What the relaxed density matrices get wrong

Example 1: H₄⁻ as a straight chain with spacings 1.05 and 1.60 Å in turn (doublet), in cc-pVDZ

H₄⁻, as a straight chain with spacings 1.05 and 1.60 Å in turn. Its nuclei are fixed at these points, in Å:
H1 0 0 −1.85
H2 0 0 −0.8
H3 0 0 0.8
H4 0 0 1.85
We keep all 5 electrons in 20 localized ROHF/cc-pVDZ orbitals of the doublet. Filled in Hartree–Fock: 1 = σ(H1–H2), 2 = σ(H3–H4). Half filled: 3 = s(H1) − s(H2) − s(H3) + s(H4). Empty: 4 = s(H1) − s(H2) + s(H3) − s(H4). Outer (empty, and beyond the valence shells): 5–8 = s, px, py, pz on H1; 9–12 = s, px, py, pz on H2; 13–16 = s, px, py, pz on H3; 17–20 = s, px, py, pz on H4.

H is the Hamiltonian in these orbitals, defined by its integrals rounded to doubles, and E₀ is its lowest doublet energy, in this finite basis and not the continuum. Energies are in millihartree, measured from the Hartree–Fock energy, rounded to −2.09699 hartree. Hartree–Fock means the solution that our iterations reach, which need not be the lowest. Bounds are proved, rounding errors included, and other numbers are only computed. The bounds are rounded outwards, and the windows between them come from the printed numbers. A solve can stop short of its optimum, usually by under 0.1 millihartree, so two solves of the same program can differ slightly. Where a solve falls just short of another with the same or fewer conditions, we may give the higher bound for both.

A lower bound L comes from a semidefinite program that writes H − L as a sum of squares, plus terms that vanish at this electron number and spin. The P, Q and G conditions supply the squares O†O in which O is a sum of terms a_p a_q (P), of terms a†_p a†_q (Q), or of terms a†_p a_q and a constant (G). The T2′ condition supplies (C + u)†(C + u) + (C + v)(C + v)†, whose three-body parts cancel. Here C is a sum of cubic terms a†_p a_q a_r, and u and v are sums of single annihilators. The T1 condition supplies C†C + CC† with C a sum of terms a_p a_q a_r. We take the state with S_z = S, and call cubic terms doublet or quartet as they change S_z by ½ or 3/2. The quartet part of T2′ has no u or v, so it is plain T2. The dual program minimizes the energy over one- and two-electron density matrices that give the vanishing terms a zero mean and no allowed square a negative one. No real state need have these relaxed density matrices. A square's mean is a quadratic form in its coefficients, so each condition says that this form's matrix has no negative eigenvalue. To write it, we normal-order the terms with respect to Hartree–Fock, and count distinct products of spin-orbital operators as orthonormal.

An upper bound comes from a trial state, for which we try two or more choices of orbitals and starting point, suggested by a rough solve with the whole T2′ doublet, and keep the most promising. Apart from the bound, we compute the state's second-order perturbation correction, from a random sample of its terms if there are too many to sum. After the rough solve, each solve starts near the trial state's density matrices or from an earlier solution, so a relaxed value that hardly affects the lower bound can stay too close to the trial state's.

A selected-CI trial state of about 20,000 determinants in natural orbitals gives E₀ ≤ −85.8, and second-order perturbation theory would lower its energy by less than 0.01. In the tables of lower bounds, each row adds its own conditions to P, Q and G. T2′ there means its doublet part. Some rows restrict the index triples pqr of C, but not u and v. Occupied means filled or half filled in Hartree–Fock, and outer orbitals are the empty ones beyond the valence shells. Before the bound comes the lowest eigenvalue of the added matrix at the relaxed density matrices of P, Q and G, in thousandths. A negative eigenvalue is a violation, and any above −0.05 is shown as 0.
conditions | T2′ triples | lowest eigenvalue | E₀ ≥ | window
(a) P, Q and G alone | 0 | – | −89.5 | 3.7
(b) T1 | – | −3.6 | −88.8 | 3.0
(c) T2′ with at least one index occupied | 3087 | −8.8 | −86.3 | 0.5
(d) T2′ with no outer index | 64 | −0.6 | −89.5 | 3.7
(e) T2′ in full | 8000 | −8.9 | −85.9 | 0.1

To see how each relaxation gets below the truth, we compare its density matrices with the trial state's, which are themselves only approximate. Write H as its Hartree–Fock energy plus the Fock operator and the repulsion, both normal-ordered with respect to Hartree–Fock. The class (pq|rs) holds the repulsion's terms that move one electron from q to p and another from s to r, and their adjoints, where f is a filled spin orbital and e an empty one. These are their means.
part of H | trial state | (a) | (b) | (c) | (d) | (e)
Fock operator | 108.1 | 117.6 | 115.6 | 109.9 | 117.6 | 108.4
(fe|fe), double excitations | −160.2 | −167.2 | −165.9 | −161.2 | −167.2 | −160.3
(fe|ef), exchange between a hole and a particle | 15.5 | 17.7 | 17.0 | 15.7 | 17.7 | 15.5
(ff|ee), attraction between a hole and a particle | −103.1 | −128.9 | −122.5 | −105.7 | −128.4 | −103.7
(ff|ff), scattering of two holes | 24.2 | 33.2 | 31.4 | 24.9 | 33.0 | 24.3
(ee|ee), scattering of two particles | 32.6 | 44.0 | 40.9 | 33.6 | 43.8 | 32.8
(ff|fe), a hole making a particle–hole pair | 1.0 | −0.9 | −0.7 | 0.7 | −0.9 | 1.0
(ee|fe), a particle making a particle–hole pair | −3.9 | −5.0 | −4.5 | −4.1 | −5.0 | −3.9
total, before rounding | −85.8 | −89.5 | −88.7 | −86.0 | −89.5 | −85.8

The Fock operator charges for moving electrons. These are the changes in occupation from Hartree–Fock, in thousandths, for some of the orbitals.
orbital | trial state | (a) | (b) | (c) | (d) | (e)
1 σ(H1–H2) | −45 | −48 | −47 | −45 | −48 | −45
3 | −1.0 | −5.5 | −3.6 | −1.6 | −5.5 | −1.1
4 | 40 | 46 | 44 | 41 | 46 | 41
5 outer s(H1) | 9 | 10 | 10 | 9 | 10 | 9
6 outer px(H1) | 1.7 | 1.7 | 1.7 | 1.7 | 1.7 | 1.7

Next we sort the amplitudes ⟨a†_a↑ a†_b↓ a_j↓ a_i↑⟩ of the double excitations by their size in the trial state. The entries are the sums of their squares, in thousandths.
size (leaving out those under 0.0003) | number | trial state | (a) | (b) | (c) | (d) | (e)
over 0.03 | 8 | 20.9 | 24.2 | 22.9 | 21.1 | 24.2 | 20.9
0.01 to 0.03 | 76 | 19.7 | 20.2 | 20.4 | 19.8 | 20.2 | 19.7
0.003 to 0.01 | 114 | 4.01 | 4.92 | 4.56 | 4.05 | 4.91 | 4.02
0.001 to 0.003 | 164 | 0.63 | 0.90 | 0.90 | 0.64 | 0.90 | 0.63
0.0003 to 0.001 | 186 | 0.080 | 0.19 | 0.18 | 0.085 | 0.19 | 0.081

Last, in each class, some of the single means that P, Q and G get most wrong. Each is of a†_p↑ a†_r↓ a_s↓ a_q↑, normal-ordered and in thousandths, and comes after its coefficient (pq|rs) in H.

Double excitations:
p,q,r,s | (pq|rs) | trial state | (a) | (b) | (c) | (d) | (e)
1,4,1,4: σ(H1–H2), [s(H1) − s(H2) + s(H3) − s(H4)], σ(H1–H2), [s(H1) − s(H2) + s(H3) − s(H4)] | 79 | −61.9 | −66.2 | −64.5 | −62.1 | −66.2 | −61.9
3,4,1,4 | −12 | 7.0 | 17.0 | 12.2 | 7.7 | 16.9 | 7.2
3,4,1,9: [s(H1) − s(H2) − s(H3) + s(H4)], [s(H1) − s(H2) + s(H3) − s(H4)], σ(H1–H2), outer s(H2) | −24 | 21.7 | 16.6 | 19.2 | 21.4 | 16.6 | 21.6
3,17,1,17: [s(H1) − s(H2) − s(H3) + s(H4)], outer s(H4), σ(H1–H2), outer s(H4) | −4 | 2.0 | −2.2 | −0.2 | 2.1 | −2.2 | 2.0
3,4,2,3 | −29 | 48.7 | 54.1 | 52.1 | 49.1 | 54.0 | 48.8

Exchange between a hole and a particle:
p,q,r,s | (pq|rs) | trial state | (a) | (b) | (c) | (d) | (e)
2,17,4,1: σ(H3–H4), outer s(H4), [s(H1) − s(H2) + s(H3) − s(H4)], σ(H1–H2) | −4 | −0.6 | −1.4 | −0.9 | −0.6 | −1.4 | −0.6
4,3,1,3 | 29 | 0.8 | 1.3 | 1.1 | 0.8 | 1.3 | 0.8

Attraction between a hole and a particle:
p,q,r,s | (pq|rs) | trial state | (a) | (b) | (c) | (d) | (e)
2,2,3,3: σ(H3–H4), σ(H3–H4), [s(H1) − s(H2) − s(H3) + s(H4)], [s(H1) − s(H2) − s(H3) + s(H4)] | 322 | −4.0 | −6.6 | −5.5 | −4.1 | −6.4 | −4.0
4,4,1,1: [s(H1) − s(H2) + s(H3) − s(H4)], [s(H1) − s(H2) + s(H3) − s(H4)], σ(H1–H2), σ(H1–H2) | 396 | −12.2 | −15.7 | −14.6 | −12.5 | −15.6 | −12.3

Scattering of two holes:
p,q,r,s | (pq|rs) | trial state | (a) | (b) | (c) | (d) | (e)
1,1,2,2: σ(H1–H2), σ(H1–H2), σ(H3–H4), σ(H3–H4) | 202 | 0.9 | 7.9 | 5.8 | 1.3 | 7.7 | 1.0
3,2,1,2: [s(H1) − s(H2) − s(H3) + s(H4)], σ(H3–H4), σ(H1–H2), σ(H3–H4) | −12 | −3.0 | −4.2 | −3.3 | −2.9 | −4.2 | −3.0
3,3,1,1: [s(H1) − s(H2) − s(H3) + s(H4)], [s(H1) − s(H2) − s(H3) + s(H4)], σ(H1–H2), σ(H1–H2) | 322 | 7.8 | 10.1 | 10.2 | 8.1 | 10.0 | 7.8

Scattering of two particles:
p,q,r,s | (pq|rs) | trial state | (a) | (b) | (c) | (d) | (e)
4,4,3,3 | 353 | 10.8 | 13.2 | 12.8 | 11.0 | 13.3 | 10.9
4,4,4,4 | 461 | 8.3 | 10.7 | 9.6 | 8.5 | 10.6 | 8.4

A hole making a particle–hole pair:
p,q,r,s | (pq|rs) | trial state | (a) | (b) | (c) | (d) | (e)
1,3,1,3: σ(H1–H2), [s(H1) − s(H2) − s(H3) + s(H4)], σ(H1–H2), [s(H1) − s(H2) − s(H3) + s(H4)] | 63 | 0.0 | −1.1 | −0.5 | −0.1 | −1.0 | 0.0
4,3,2,2: [s(H1) − s(H2) + s(H3) − s(H4)], [s(H1) − s(H2) − s(H3) + s(H4)], σ(H3–H4), σ(H3–H4) | −123 | 0.8 | 3.4 | 2.8 | 1.1 | 3.3 | 0.9

A particle making a particle–hole pair:
p,q,r,s | (pq|rs) | trial state | (a) | (b) | (c) | (d) | (e)
3,4,3,4 | 104 | −0.6 | −1.3 | −1.1 | −0.7 | −1.3 | −0.6
4,4,3,1 | −36 | −1.5 | −2.2 | −2.0 | −1.5 | −2.2 | −1.5

With P, Q and G alone, 8 of the 18 errors here that have a nonzero coefficient lower the energy. Over whole classes, that relaxation's errors are 9.5 in the Fock operator, −7.0 in the double excitations, 2.2 in the exchange, −25.8 + 9.0 + 11.4 = −5.4 in the attraction and scattering together, and −1.9 − 1.1 = −3.0 in the last two classes.

Example 2: BeN⁺ at 3.45 Å (triplet), in def2-SVP

The definitions and methods carry over from above, with every symbol now referring to this example.

BeN⁺, with its nuclei 3.45 Å apart along z. We keep 6 electrons in 21 localized ROHF/def2-SVP orbitals of the triplet, and freeze 4 core electrons. Filled in Hartree–Fock: 1 = σ(Be–N), 2 = s(N). Half filled: 3 = px(N), 4 = py(N). Empty: 5 = pz(Be), 6 = px(Be), 7 = py(Be), 8 = σ*(Be–N). Outer (empty, and beyond the valence shells): 9–12 = s, px, py, pz on Be; 13–21 = s, px, py, pz, dxy, dyz, dz², dxz, dx²−y² on N.

H is the Hamiltonian in these orbitals, defined by its integrals rounded to doubles, and E₀ is its lowest triplet energy, in this finite basis and not the continuum. Energies are in millihartree, measured from the Hartree–Fock energy, rounded to −68.44299 hartree.

A selected-CI trial state of about 20,000 determinants in natural orbitals gives E₀ ≤ −243.5, and second-order perturbation theory would lower its energy by 0.01.
conditions | T2′ triples | lowest eigenvalue | E₀ ≥ | window
(a) P, Q and G alone | 0 | – | −263.0 | 19.5
(b) T2 quartet | – | −7.0 | −257.3 | 13.8
(c) T2′ with p occupied | 1764 | −15.6 | −258.9 | 15.4
(d) T2′ in full | 9261 | −21.7 | −244.3 | 0.8

part of H | trial state | (a) | (b) | (c) | (d)
Fock operator | 406.6 | 457.9 | 443.4 | 447.9 | 409.4
(fe|fe), double excitations | −207.4 | −226.3 | −220.9 | −223.1 | −208.9
(fe|ef), exchange between a hole and a particle | 116.9 | 120.8 | 120.0 | 121.6 | 116.9
(ff|ee), attraction between a hole and a particle | −797.5 | −891.8 | −861.7 | −863.5 | −801.8
(ff|ff), scattering of two holes | 152.7 | 182.2 | 171.7 | 171.1 | 154.1
(ee|ee), scattering of two particles | 217.6 | 249.0 | 238.6 | 239.6 | 219.5
(ff|fe), a hole making a particle–hole pair | 2.8 | −9.9 | −6.2 | −5.1 | 2.2
(ee|fe), a particle making a particle–hole pair | −135.4 | −144.9 | −142.4 | −147.4 | −135.4
total, before rounding | −243.5 | −262.9 | −257.3 | −258.8 | −244.0

These are the changes in occupation from Hartree–Fock, in thousandths, for some of the orbitals.
orbital | trial state | (a) | (b) | (c) | (d)
1 σ(Be–N) | −889 | −864 | −876 | −870 | −884
2 s(N) | −38 | −43 | −42 | −48 | −39
3 px(N) | −8 | −28 | −21 | −23 | −10
5 pz(Be) | 42 | 53 | 48 | 52 | 43
6 px(Be) | 0.4 | 5.2 | 5.0 | 5.6 | 0.9
8 σ*(Be–N) | 829 | 822 | 826 | 826 | 826
9 outer s(Be) | 15 | 14 | 14 | 14 | 15
10 outer px(Be) | 0.1 | 0.1 | 0.2 | 0.2 | 0.1
13 outer s(N) | 14 | 15 | 14 | 14 | 14
14 outer px(N) | 7.9 | 8.4 | 8.6 | 8.3 | 7.9
17 outer dxy(N) | 3.4 | 4.2 | 4.0 | 3.9 | 3.5

Next we sort the amplitudes ⟨a†_a↑ a†_b↓ a_j↓ a_i↑⟩ of the double excitations by their size in the trial state.
size (leaving out those under 0.0003) | number | trial state | (a) | (b) | (c) | (d)
over 0.03 | 8 | 133 | 118 | 122 | 123 | 133
0.01 to 0.03 | 47 | 17.0 | 21.3 | 19.6 | 19.9 | 17.2
0.003 to 0.01 | 61 | 1.59 | 1.97 | 1.61 | 1.58 | 1.61
0.001 to 0.003 | 106 | 0.35 | 1.1 | 0.67 | 0.59 | 0.36
0.0003 to 0.001 | 194 | 0.067 | 0.39 | 0.25 | 0.28 | 0.074

Last, in each class, some of the single means that P, Q and G get most wrong.

Double excitations:
p,q,r,s | (pq|rs) | trial state | (a) | (b) | (c) | (d)
1,8,1,8: σ(Be–N), σ*(Be–N), σ(Be–N), σ*(Be–N) | 141 | −262.5 | −248.1 | −252.0 | −254.9 | −261.8
2,6,1,3: s(N), px(Be), σ(Be–N), px(N) | 0 | 1.3 | 11.7 | 2.6 | 1.2 | 1.3
2,8,2,8: s(N), σ*(Be–N), s(N), σ*(Be–N) | 103 | −10.1 | −22.6 | −19.2 | −14.7 | −11.3
3,8,1,3: px(N), σ*(Be–N), σ(Be–N), px(N) | −16 | 158.2 | 148.2 | 151.2 | 149.1 | 157.7
5,2,8,1: pz(Be), s(N), σ*(Be–N), σ(Be–N) | 8 | −5.6 | −20.2 | −8.9 | −5.3 | −5.7

Exchange between a hole and a particle:
p,q,r,s | (pq|rs) | trial state | (a) | (b) | (c) | (d)
1,8,5,1: σ(Be–N), σ*(Be–N), pz(Be), σ(Be–N) | −6 | 42.1 | 37.3 | 39.3 | 38.9 | 42.0
5,2,1,8: pz(Be), s(N), σ(Be–N), σ*(Be–N) | 8 | 2.0 | 7.3 | 2.7 | 1.7 | 1.9
8,1,1,8: σ*(Be–N), σ(Be–N), σ(Be–N), σ*(Be–N) | 141 | −29.4 | −22.8 | −27.3 | −23.7 | −29.4

Attraction between a hole and a particle:
p,q,r,s | (pq|rs) | trial state | (a) | (b) | (c) | (d)
1,1,8,8: σ(Be–N), σ(Be–N), σ*(Be–N), σ*(Be–N) | 314 | −211.1 | −194.7 | −201.0 | −200.7 | −209.2
3,1,8,3: px(N), σ(Be–N), σ*(Be–N), px(N) | −16 | 124.2 | 114.2 | 117.3 | 115.6 | 123.2

Scattering of two holes:
p,q,r,s | (pq|rs) | trial state | (a) | (b) | (c) | (d)
1,1,1,1: σ(Be–N), σ(Be–N), σ(Be–N), σ(Be–N) | 303 | 239.1 | 221.3 | 228.3 | 229.8 | 237.2
4,4,1,1: py(N), py(N), σ(Be–N), σ(Be–N) | 292 | 83.1 | 101.9 | 95.4 | 94.4 | 83.8

Scattering of two particles:
p,q,r,s | (pq|rs) | trial state | (a) | (b) | (c) | (d)
5,5,4,4: pz(Be), pz(Be), py(N), py(N) | 149 | 4.0 | 8.4 | 6.2 | 5.8 | 4.1
8,5,8,8: σ*(Be–N), pz(Be), σ*(Be–N), σ*(Be–N) | 21 | −32.0 | −24.9 | −29.2 | −24.1 | −31.5
8,8,8,8: σ*(Be–N), σ*(Be–N), σ*(Be–N), σ*(Be–N) | 485 | 203.7 | 199.1 | 200.6 | 203.2 | 202.8
8,8,8,9: σ*(Be–N), σ*(Be–N), σ*(Be–N), outer s(Be) | −1 | −38.7 | −34.6 | −35.8 | −35.8 | −38.4

A hole making a particle–hole pair:
p,q,r,s | (pq|rs) | trial state | (a) | (b) | (c) | (d)
1,1,1,8: σ(Be–N), σ(Be–N), σ(Be–N), σ*(Be–N) | −1 | −215.4 | −199.5 | −205.3 | −205.4 | −213.8
1,1,5,1: σ(Be–N), σ(Be–N), pz(Be), σ(Be–N) | 20 | 65.1 | 54.8 | 59.1 | 56.5 | 63.8

A particle making a particle–hole pair:
p,q,r,s | (pq|rs) | trial state | (a) | (b) | (c) | (d)
5,8,8,1: pz(Be), σ*(Be–N), σ*(Be–N), σ(Be–N) | −3 | −33.1 | −20.7 | −27.1 | −20.0 | −32.4
8,8,1,8: σ*(Be–N), σ*(Be–N), σ(Be–N), σ*(Be–N) | −149 | 212.0 | 201.0 | 205.5 | 205.4 | 211.0

With P, Q and G alone, 8 of the 19 errors here that have a nonzero coefficient lower the energy. Over whole classes, that relaxation's errors are 51.3 in the Fock operator, −18.9 in the double excitations, 3.9 in the exchange, −94.3 + 29.5 + 31.4 = −33.4 in the attraction and scattering together, and −12.7 − 9.5 = −22.2 in the last two classes.